The scattering length of the potential (3 − r)²e^(−r) in the s wave, bounded by its Born series

In the continuum in three dimensions, H = −∇² + g v(r) (ħ = 1, mass ½), with v(r) = (3 − r)²e^(−r). At zero energy and ℓ = 0 the radial function R approaches 1 − a/r. How tightly do N Born terms confine a at g = −0.42 and g = 3, and what changes with v multiplied by e^(−r)?

Bounds are rounded outwards (lower ones down, upper ones up), as is the limit on the eigenvalues x, but coefficients in formulas go to the nearest. Percentages, except shares of μ, come from the printed numbers.

Expand r R = Σ(−g)ⁿfₙ from the free solution f₀ = r. Later orders are bounded and solve −fₙ₊₁″ = v fₙ with fₙ₊₁(0) = 0. Then a = m₀g − m₁g² + m₂g³ − …, with mₙ = fₙ₊₁(∞).

v f₀ = (9r − 6r² + r³)e^(−r)
f₁ = 6 − (6 + 3r + r³)e^(−r)
m₀ = 6
v f₁ = (54 − 36r + 6r²)e^(−r) − (54 − 9r − 12r² + 12r³ − 6r⁴ + r⁵)e^(−2r)
f₂ = 63/8 − (18 − 12r + 6r²)e^(−r) + (81/8 − 27r/8 + 3r³/4 − r⁴/4 + r⁵/4)e^(−2r)
m₁ = 63/8 = 7.875
v f₂ = (567/8 − 189r/4 + 63r²/8)e^(−r) − (162 − 216r + 144r² − 48r³ + 6r⁴)e^(−2r) + (729/8 − 729r/8 + 243r²/8 + 27r³/8 − 27r⁴/4 + 9r⁵/2 − 7r⁶/4 + r⁷/4)e^(−3r)
f₃ = 58487/4374 − (189/8 − 63r/4 + 63r²/8)e^(−r) + (63/4 − 18r + 27r²/2 − 6r³ + 3r⁴/2)e^(−2r) − (96167/17496 − 34703r/5832 + 643r²/216 − 599r³/1944 − 53r⁴/324 + r⁵/9 − 7r⁶/108 + r⁷/36)e^(−3r)
m₂ = 58487/4374 ≈ 13.37151
m₃ ≈ 24.35215, m₄ ≈ 45.11830, m₅ ≈ 83.93642, m₆ ≈ 156.3054

These are moments of a positive measure μ on the eigenvalues x of the Birman–Schwinger kernel K = √v (−∇²)⁻¹ √v, and a = ∫ g dμ/(1 + gx). Here Tr K = 3 and Tr K² = 15/4 = 3.75, which exceeds each x², so 0 < x < 1/0.51. For g > −0.51, Jensen's inequality for dμ shows that 6g/(1 + 21g/16) is below a for repulsion and above it for attraction. For x dμ it gives a ≤ 6g − (63g²/8)/(1 + 233948g/137781). For (1 − 0.51x)dμ, whose mean is (m₁ − 0.51m₂)/(m₀ − 0.51m₁) ≈ 0.532087, it gives a ≥ 2.72255g/(1 + 0.532087g) + 3.27745g/(1 + 100g/51). With m₀m₂ − m₁² = 849767/46656, m₀m₃ − m₁m₂ = 324972299/7962624 and m₁m₃ − m₂² ≈ 12.976, the two-point Gauss rule sharpens the first formula to (6g + 5.56964g²)/(1 + 2.24077g + 0.712428g²). Decimals are shown rounded, while these formulas, the Born sums and the bounds use unrounded ones. The tables use such rules for N moments, fixing nodes at the ends of the range as needed (Radau, Lobatto), and gaps are relative to a as found by direct integration.

At g = −0.42 the sector has no bound state, since 0.42 < 0.51:
N | Born sum | lower | upper | gap
1 | −2.520 | −14.28 | −2.52 | 141%
2 | −3.909 | −10.40 | −5.61 | 57%
3 | −4.900 | −9.28 | −7.36 | 23%
4 | −5.658 | −9.00 | −8.331 | 8.0%
5 | −6.247 | −8.48 | −8.3617 | 1.4%
6 | −6.708 | −8.3711 | −8.363477 | 0.091%
7 | −7.068 | −8.36390 | −8.3635541 | 0.0041%
Direct integration (uncertified) gives −8.3635566, so the four-term sum misses by 32% and the Gauss rule by 0.39%.

At g = 3 the series diverges, its radius being below m₀/m₁ ≈ 0.7619:
N | Born sum | lower | upper | gap
1 | 18.00 | 2.61 | 18.0 | 315%
2 | −52.88 | 3.64 | 7.71 | 83%
3 | 308.2 | 4.57 | 6.37 | 37%
4 | −1664 | 4.820 | 5.52 | 14%
5 | 9299 | 4.834 | 4.909 | 1.5%
6 | −51890 | 4.8849 | 4.904 | 0.39%
7 | 289900 | 4.8856 | 4.88888 | 0.067%
Direct integration (uncertified) gives 4.88831, so the upper bound has 90% of the slack at N = 4.

With v multiplied by e^(−r):
v f₀ = (9r − 6r² + r³)e^(−2r)
f₁ = 3/4 − (3/4 + 3r/8 − 3r²/4 + r³/4)e^(−2r)
m₀ = 3/4 = 0.75
v f₁ = (27/4 − 9r/2 + 3r²/4)e^(−2r) − (27/4 − 9r/8 − 33r²/4 + 57r³/8 − 9r⁴/4 + r⁵/4)e^(−4r)
f₂ = 2205/4096 − (27/32 − 3r/4 + 3r²/16)e^(−2r) + (1251/4096 − 531r/2048 − 27r²/256 + 57r³/256 − 13r⁴/128 + r⁵/64)e^(−4r)
m₁ = 2205/4096 ≈ 0.5383301
m₂ = 3754007/8957952, m₃ ≈ 0.3296533
Now Tr K = 9/8 = 1.125 and Tr K² = 663/1024 ≈ 0.64746, so 0 < x < 1/1.24. For g > −1.24, 0.114689g/(1 + 0.226548g) + 0.635311g/(1 + 25g/31) ≤ a ≤ 3g/4 − (2205g²/4096)/(1 + 0.778463g). At g = −0.42 that is −0.45674 ≤ a ≤ −0.45609, around the integrated −0.4563424, a gap of 0.14% instead of 23%. The Gauss rule (3g/4 + 0.124101g²)/(1 + 0.883241g + 0.0752071g²) gives a ≤ −0.4563384. Numerically, the largest x is 1/1.269 instead of 1/0.5368, and its share of μ 90% instead of 62%.